Mean-field theory and entanglement in a compass model in a field on a graph of six sites and six bonds

Each site has a spin ½ with Pauli matrices X, Y, Z, and a string is a product of these. Is the lowest energy of a product of single-site states also a lower bound on the lowest eigenvalue E₀?
  (a) H = −4Y₁Y₂ − 4X₂X₃ − 4X₂X₄ − 3Z₂Z₅ − 3Y₄Y₅ − X₅X₆ − X₁ − X₂ − X₃ − X₄ − X₅ − X₆
  (b) H = −2Y₁Y₂ − 2X₂X₃ − 2X₂X₄ − 2Z₂Z₅ − 2Y₄Y₅ − 2X₅X₆ − 2X₁ − 2X₂ − X₃ − X₄ − X₅ − 2X₆

Bounds are rounded outwards (lower ones down, upper ones up). Percentages come from the rounded numbers as printed.

(a) Such a product, with Bloch vectors (xᵢ, yᵢ, zᵢ), has the energy E = −4y₁y₂ − 4x₂x₃ − 4x₂x₄ − 3z₂z₅ − 3y₄y₅ − x₅x₆ − x₁ − x₂ − x₃ − x₄ − x₅ − x₆. Each vector has length at most 1, so with one Lagrange multiplier for each site,
  L = 2(x₁² + y₁²) + 10(x₂² + y₂² + z₂²) + 5x₃² + 5(x₄² + y₄²) + 2(x₅² + y₅² + z₅²) + 2x₆² ≤ 26,
and completing the squares gives
  2E + L + 43/9 = 2(y₁ − 2y₂)² + 2y₂² + (1/2)(2x₁ − 1)² + (1/2)(−3y₄ + 2y₅)² + (1/2)y₄² + (1/2)(−3z₂ + 2z₅)² + (11/2)z₂² + (1/2)(2x₅ − x₆ − 1)² + (3/2)(x₆ − 1)² + (1/5)(−4x₂ + 5x₃ − 1)² + (1/5)(−4x₂ + 5x₄ − 1)² + (1/90)(18x₂ − 13)².
So every product of single-site states, and every mixture of them, has E ≥ −(26 + 43/9)/2 = −277/18 ≥ −15.3889.

Now allow entanglement, and start from the state with X₁ = X₂ = X₃ = X₄ = X₅ = X₆ = 1. With c = cos θ and s = sin θ, U = exp(iθG/2) has U†PU = cP + i·sPG if P anticommutes with G. Apply U in turn for
  G = Z₁Y₂, c₁ = 12/13, s₁ = −5/13
  G = Z₄Y₅, c₂ = 12/13, s₂ = −5/13
  G = Y₂X₃Z₅, c₃ = 24/25, s₃ = 7/25
Only products of the fixed strings have nonzero means in the starting state, so ⟨Y₁Y₂⟩ = −s₁ = 5/13, ⟨X₂X₃⟩ = ⟨X₂⟩ = c₁c₃ = 288/325, ⟨X₂X₄⟩ = c₁c₂c₃ = 3456/4225, ⟨Z₂Z₅⟩ = c₁s₃ = 84/325, ⟨Y₄Y₅⟩ = −s₂c₃ = 24/65, ⟨X₅X₆⟩ = ⟨X₅⟩ = c₂c₃ = 288/325, ⟨X₁⟩ = c₁ = 12/13, ⟨X₃⟩ = ⟨X₆⟩ = 1, ⟨X₄⟩ = c₂ = 12/13. This gives ⟨H⟩ = −4·(5/13) − 4·(288/325) − 4·(3456/4225) − 3·(84/325) − 3·(24/65) − 288/325 − 12/13 − 288/325 − 1 − 12/13 − 288/325 − 1 ≤ −16.7427. That is 8.8% deeper than the bound on products. So mean-field theory gives no lower bound, and every ground state is entangled.

On any set of mutually anticommuting strings P, Σ⟨P⟩² ≤ 1, because the operator Σ⟨P⟩P has the mean Σ⟨P⟩² and squares to that same number. These inequalities can be added with weights. The weighted sets
  1 × {Y₁Y₂, X₁}
  1 × {X₃}
  4 × {Y₁Y₂, X₂X₃, Z₂Z₅}
  1 × {Y₁Y₂, X₂X₄, Z₂Z₅}
  1 × {Y₁Y₂, Z₂Z₅, X₂}
  3 × {X₂X₄, Z₂Z₅, Y₄Y₅}
  1 × {Z₂Z₅, Y₄Y₅, X₅}
  1 × {Y₄Y₅, X₄}
  1 × {X₆}
  1 × {Z₂Z₅, Y₄Y₅, X₅X₆}
add up to 7⟨Y₁Y₂⟩² + 4⟨X₂X₃⟩² + 4⟨X₂X₄⟩² + 11⟨Z₂Z₅⟩² + 6⟨Y₄Y₅⟩² + ⟨X₅X₆⟩² + ⟨X₁⟩² + ⟨X₂⟩² + ⟨X₃⟩² + ⟨X₄⟩² + ⟨X₅⟩² + ⟨X₆⟩² ≤ 15. By Cauchy–Schwarz, with each squared coupling divided by its coefficient in that sum,
  ⟨H⟩² ≤ 15·(16/7 + 16/4 + 16/4 + 9/11 + 9/6 + 1 + 1 + 1 + 1 + 1 + 1 + 1) = 45285/154,
so all states have ⟨H⟩ ≥ −17.1482.

Hence −17.1482 ≤ E₀ ≤ −16.7427, a gap of 2.4% of the trial energy's depth below the spectrum's mean (at 0). Numerically (uncertified) E₀ ≈ −16.7835, so the lower bound has 90% of the slack.

(b) Here E = −2y₁y₂ − 2x₂x₃ − 2x₂x₄ − 2z₂z₅ − 2y₄y₅ − 2x₅x₆ − 2x₁ − 2x₂ − x₃ − x₄ − x₅ − 2x₆. With
  L = 2(x₁² + y₁²) + 6(x₂² + y₂² + z₂²) + 3x₃² + 3(x₄² + y₄²) + 3(x₅² + y₅² + z₅²) + 4x₆² ≤ 21,
we have
  2E + L + 9 = 2(x₁ − 1)² + 2(y₁ − y₂)² + 4y₂² + (1/3)(3y₄ − 2y₅)² + (5/3)y₅² + (2/3)(3z₂ − z₅)² + (7/3)z₅² + (−x₅ + 2x₆ − 1)² + 2(x₅ − 1)² + (1/3)(−2x₂ + 3x₃ − 1)² + (1/3)(−2x₂ + 3x₄ − 1)² + (10/3)(x₂ − 1)².
So every product of single-site states has E ≥ −(21 + 9)/2 = −15.

Now allow entanglement, and start from the state with X₁ = X₂ = X₃ = X₄ = X₅ = X₆ = 1. Apply U in turn for
  G = Y₄Z₅, c₁ = 24/25, s₁ = −7/25
  G = Z₁Y₂, c₂ = 24/25, s₂ = −7/25
  G = Z₂Y₅, c₃ = 40/41, s₃ = 9/41
Then ⟨Y₁Y₂⟩ = −s₂c₃ = 56/205, ⟨X₂X₃⟩ = ⟨X₂⟩ = c₂c₃ = 192/205, ⟨X₂X₄⟩ = c₁c₂c₃ = 4608/5125, ⟨Z₂Z₅⟩ = c₁s₃ = 216/1025, ⟨Y₄Y₅⟩ = −s₁ = 7/25, ⟨X₅X₆⟩ = ⟨X₅⟩ = c₁c₃ = 192/205, ⟨X₁⟩ = c₂ = 24/25, ⟨X₃⟩ = ⟨X₆⟩ = 1, ⟨X₄⟩ = c₁ = 24/25. This gives ⟨H⟩ = −2·(56/205) − 2·(192/205) − 2·(4608/5125) − 2·(216/1025) − 2·(7/25) − 2·(192/205) − 2·(24/25) − 2·(192/205) − 1 − 24/25 − 192/205 − 2 ≤ −15.7621. That is 5.1% deeper than the bound on products, so the ground state is entangled.

The weighted sets
  2 × {Y₁Y₂, X₁}
  1 × {X₃}
  2 × {Y₁Y₂, X₂X₃, Z₂Z₅}
  2 × {Y₁Y₂, Z₂Z₅, X₂}
  2 × {X₂X₄, Z₂Z₅, Y₄Y₅}
  1 × {Z₂Z₅, Y₄Y₅, X₅}
  1 × {Y₄Y₅, X₄}
  2 × {X₆}
  2 × {Z₂Z₅, Y₄Y₅, X₅X₆}
add up to 6⟨Y₁Y₂⟩² + 2⟨X₂X₃⟩² + 2⟨X₂X₄⟩² + 9⟨Z₂Z₅⟩² + 6⟨Y₄Y₅⟩² + 2⟨X₅X₆⟩² + 2⟨X₁⟩² + 2⟨X₂⟩² + ⟨X₃⟩² + ⟨X₄⟩² + ⟨X₅⟩² + 2⟨X₆⟩² ≤ 15. By Cauchy–Schwarz,
  ⟨H⟩² ≤ 15·(4/6 + 4/2 + 4/2 + 4/9 + 4/6 + 4/2 + 4/2 + 4/2 + 1 + 1 + 1 + 4/2) = 755/3,
so all states have ⟨H⟩ ≥ −15.8641.

Hence −15.8641 ≤ E₀ ≤ −15.7621, a gap of 0.65% of the trial energy's depth below the spectrum's mean (at 0). Numerically E₀ ≈ −15.7807, so the lower bound has 82% of the slack.